Do the charges −1, −0.95 and 1.2 bind at masses 1, 0.8 and 0.1?

In the 3D continuum (ħ = 1), three particles with masses 1, 0.8 and 0.1 and charges −1, −0.95 and 1.2 have
H = p₁²/2 + 5p₂²/8 + 5p₃² + 0.95/r₁₂ − 1.2/r₁₃ − 1.14/r₂₃.
E is the bottom of the spectrum at zero total momentum.

Final and intermediate bounds are rounded outwards (lower ones down, upper ones up), with their coefficients rounded in the safe direction. Percentages come from the printed numbers.

1. The threshold. The atom 13 has reduced mass 1/11 and energy −18/275 and the atom 23 has reduced mass 4/45 and energy −0.05776, so binding means E < −18/275 ≈ −0.06545. Far away, particle 2 feels −0.19/r, which guarantees some binding but not how much.

2. One exponential. Any state's mean energy bounds E from above. Put r₁₂ = x + y, r₁₃ = x + z, r₂₃ = y + z, with volume r₁₂r₁₃r₂₃ dx dy dz. For the weight exp(−αx − βy − γz), let Π = αβγ. In units of 1/Π³, the overlap (the integral of 1) is 2(α + β + γ)(αβ + αγ + βγ) − 4Π, and the integral of 1/r₁₂ is 2α²β² + (α + β + γ)Π. By parts, ψ = e^(−F) has ⟨p²⟩ = ⟨∇²F⟩/2. Between two exponentials with exponents a, b and a′, b′ at a particle, its p² gives (a + b)(a′ + b′) − (ab′ + a′b)(1 − cos θ), with θ the angle there, and the integral of 1 − cos θ₁ is 4α²(β + γ). Take ψ = exp(−r₁₂/2 − 3r₁₃ − 3r₂₃/2).
ψ² has (α, β, γ) = (7, 4, 9), Π = 252 and overlap 2·20·127 − 4·252 = 4072. 1/r₁₂ gives 2·28² + 5040 = 6608, 1/r₁₃ gives 2·63² + 5040 = 12978 and 1/r₂₃ gives 2·36² + 5040 = 7632.
Then p₁² gives (1/2)·6608 + 3·12978 = 42238, p₂² gives (1/2)·6608 + (3/2)·7632 = 14752 and p₃² gives 3·12978 + (3/2)·7632 = 50382. The kinetic energy is (1/2)·42238 + (5/8)·14752 + 5·50382 = 282249 and the net attraction is −0.95·6608 + 1.2·12978 + 1.14·7632 = 17996.48.
Multiplying the exponents by λ gives ⟨H⟩ ≤ 69.315λ² − 4.4195λ. At λ ≈ 0.03188, E ≤ −4.4195²/(4·69.315) ≤ −0.07044. That is 7.6% below −18/275.

3. Two exponentials. Take ψ = φ + 2χ/3, with φ = exp(−r₁₂ − 4r₁₃ − 8r₂₃) and χ = exp(−2r₁₂ − 9r₁₃ − r₂₃).
φ² has (α, β, γ) = (10, 18, 24), Π = 4320 and overlap 2·52·852 − 4·4320 = 71328. 1/r₁₂ gives 2·180² + 224640 = 289440, 1/r₁₃ gives 2·240² + 224640 = 339840 and 1/r₂₃ gives 2·432² + 224640 = 597888.
Then p₁² gives 289440 + 4·339840 = 1648800, p₂² gives 289440 + 8·597888 = 5072544 and p₃² gives 4·339840 + 8·597888 = 6142464. The kinetic energy is (1/2)·1648800 + (5/8)·5072544 + 5·6142464 = 34707060 and the net attraction is −0.95·289440 + 1.2·339840 + 1.14·597888 = 814432.32.
φχ has (α, β, γ) = (16, 12, 22), Π = 4224 and overlap 2·50·808 − 4·4224 = 63904. 1/r₁₂ gives 2·192² + 211200 = 284928, 1/r₁₃ gives 2·352² + 211200 = 459008 and 1/r₂₃ gives 2·264² + 211200 = 350592. The three 1 − cos θ give 34816, 21888 and 54208.
Then p₁² gives 55·63904 − 17·34816 = 2922848, p₂² gives 27·63904 − 17·21888 = 1353312 and p₃² gives 120·63904 − 76·54208 = 3548672. The kinetic energy is (1/2)·2922848 + (5/8)·1353312 + 5·3548672 = 20050604 and the net attraction is −0.95·284928 + 1.2·459008 + 1.14·350592 = 679802.88.
χ² has (α, β, γ) = (22, 6, 20), Π = 2640 and overlap 2·48·692 − 4·2640 = 55872. 1/r₁₂ gives 2·132² + 126720 = 161568, 1/r₁₃ gives 2·440² + 126720 = 513920 and 1/r₂₃ gives 2·120² + 126720 = 155520.
Then p₁² gives 2·161568 + 9·513920 = 4948416, p₂² gives 2·161568 + 155520 = 478656 and p₃² gives 9·513920 + 155520 = 4780800. The kinetic energy is (1/2)·4948416 + (5/8)·478656 + 5·4780800 = 26677368 and the net attraction is −0.95·161568 + 1.2·513920 + 1.14·155520 = 640507.2.
Relative to φ², the other two have the weights (4/3)·(45/44)³ ≈ 1.426324 and (4/9)·(18/11)³ ≈ 1.947408. The sums are about 271281 for the norm, 115257000 for the kinetic energy and 3031380 for the attraction.
Multiplying the exponents by λ gives ⟨H⟩ ≤ 424.87λ² − 11.174λ. At λ ≈ 0.01315, E ≤ −11.174²/(4·424.87) ≤ −0.07346.

Result: E ≤ −0.07346. The system is bound by at least 0.07346 − 18/275 ≥ 0.00800, or about 12.2% of the atom's binding energy. A large basis gives −0.07822 (uncertified), so the proof finds about 63% of the binding.
Step 3's state has ⟨1/r₁₂⟩ ≤ 0.0490, ⟨1/r₁₃⟩ ≈ 0.0967 and ⟨1/r₂₃⟩ ≈ 0.0679. So it stays below −18/275 while the coefficient of 1/r₁₂ is under 0.95 + 0.00800/0.0490 ≥ 1.11.

Second case. Three particles with masses 1, 0.8 and 0.1 and charges −1, −1.1 and 1.2 have
H = p₁²/2 + 5p₂²/8 + 5p₃² + 1.1/r₁₂ − 1.2/r₁₃ − 1.32/r₂₃.

1. The threshold. The atom 13 has reduced mass 1/11 and energy −18/275 and the atom 23 has reduced mass 4/45 and energy −0.07744, so binding means E < −0.07744. Far away, particle 1 feels −1/(10r), which guarantees some binding but not how much.

2. One exponential. Take ψ = exp(−r₁₂/2 − r₁₃/2 − 4r₂₃).
ψ² has (α, β, γ) = (2, 9, 9), Π = 162 and overlap 2·20·117 − 4·162 = 4032. 1/r₁₂ gives 2·18² + 3240 = 3888, 1/r₁₃ gives 2·18² + 3240 = 3888 and 1/r₂₃ gives 2·81² + 3240 = 16362.
Then p₁² gives (1/2)·3888 + (1/2)·3888 = 3888, p₂² gives (1/2)·3888 + 4·16362 = 67392 and p₃² gives (1/2)·3888 + 4·16362 = 67392. The kinetic energy is (1/2)·3888 + (5/8)·67392 + 5·67392 = 381024 and the net attraction is −1.1·3888 + 1.2·3888 + 1.32·16362 = 21986.64.
Multiplying the exponents by λ gives ⟨H⟩ ≤ 94.5λ² − 5.4530λ. At λ ≈ 0.02885, E ≤ −5.4530²/(4·94.5) ≤ −0.07866. That is 1.6% below −0.07744.

3. Two exponentials. Take ψ = φ + 0.9χ, with φ = exp(−r₁₂ − 2r₁₃ − 9r₂₃) and χ = exp(−r₁₂ − 9r₁₃ − 3r₂₃).
φ² has (α, β, γ) = (6, 20, 22), Π = 2640 and overlap 2·48·692 − 4·2640 = 55872. 1/r₁₂ gives 2·120² + 126720 = 155520, 1/r₁₃ gives 2·132² + 126720 = 161568 and 1/r₂₃ gives 2·440² + 126720 = 513920.
Then p₁² gives 155520 + 2·161568 = 478656, p₂² gives 155520 + 9·513920 = 4780800 and p₃² gives 2·161568 + 9·513920 = 4948416. The kinetic energy is (1/2)·478656 + (5/8)·4780800 + 5·4948416 = 27969408 and the net attraction is −1.1·155520 + 1.2·161568 + 1.32·513920 = 701184.
φχ has (α, β, γ) = (13, 14, 23), Π = 4186 and overlap 2·50·803 − 4·4186 = 63556. 1/r₁₂ gives 2·182² + 209300 = 275548, 1/r₁₃ gives 2·299² + 209300 = 388102 and 1/r₂₃ gives 2·322² + 209300 = 416668. The three 1 − cos θ give 25012, 28224 and 57132.
Then p₁² gives 30·63556 − 11·25012 = 1631548, p₂² gives 40·63556 − 12·28224 = 2203552 and p₃² gives 132·63556 − 87·57132 = 3418908. The kinetic energy is (1/2)·1631548 + (5/8)·2203552 + 5·3418908 = 19287534 and the net attraction is −1.1·275548 + 1.2·388102 + 1.32·416668 = 712621.36.
χ² has (α, β, γ) = (20, 8, 24), Π = 3840 and overlap 2·52·832 − 4·3840 = 71168. 1/r₁₂ gives 2·160² + 199680 = 250880, 1/r₁₃ gives 2·480² + 199680 = 660480 and 1/r₂₃ gives 2·192² + 199680 = 273408.
Then p₁² gives 250880 + 9·660480 = 6195200, p₂² gives 250880 + 3·273408 = 1071104 and p₃² gives 9·660480 + 3·273408 = 6764544. The kinetic energy is (1/2)·6195200 + (5/8)·1071104 + 5·6764544 = 37589760 and the net attraction is −1.1·250880 + 1.2·660480 + 1.32·273408 = 877506.56.
Relative to φ², the other two have the weights 1.8·(1320/2093)³ ≈ 0.4515300 and 0.81·(11/16)³ ≈ 0.2632104. The sums are about 103302 for the norm, 46572300 for the kinetic energy and 1253920 for the attraction.
Multiplying the exponents by λ gives ⟨H⟩ ≤ 450.84λ² − 12.138λ. At λ = 7/520, E ≤ −12.138²/(4·450.84) ≤ −0.08169.

Result: E ≤ −0.08169. The system is bound by at least 0.08169 − 0.07744 = 0.00425, or about 5.5% of the atom's binding energy. A large basis gives −0.08665 (uncertified), so the proof finds about 46% of the binding.
Step 3's state has ⟨1/r₁₂⟩ ≤ 0.0451, ⟨1/r₁₃⟩ ≈ 0.0665 and ⟨1/r₂₃⟩ ≈ 0.101. So it stays below −0.07744 while the coefficient of 1/r₁₂ is under 1.1 + 0.00425/0.0451 ≥ 1.194.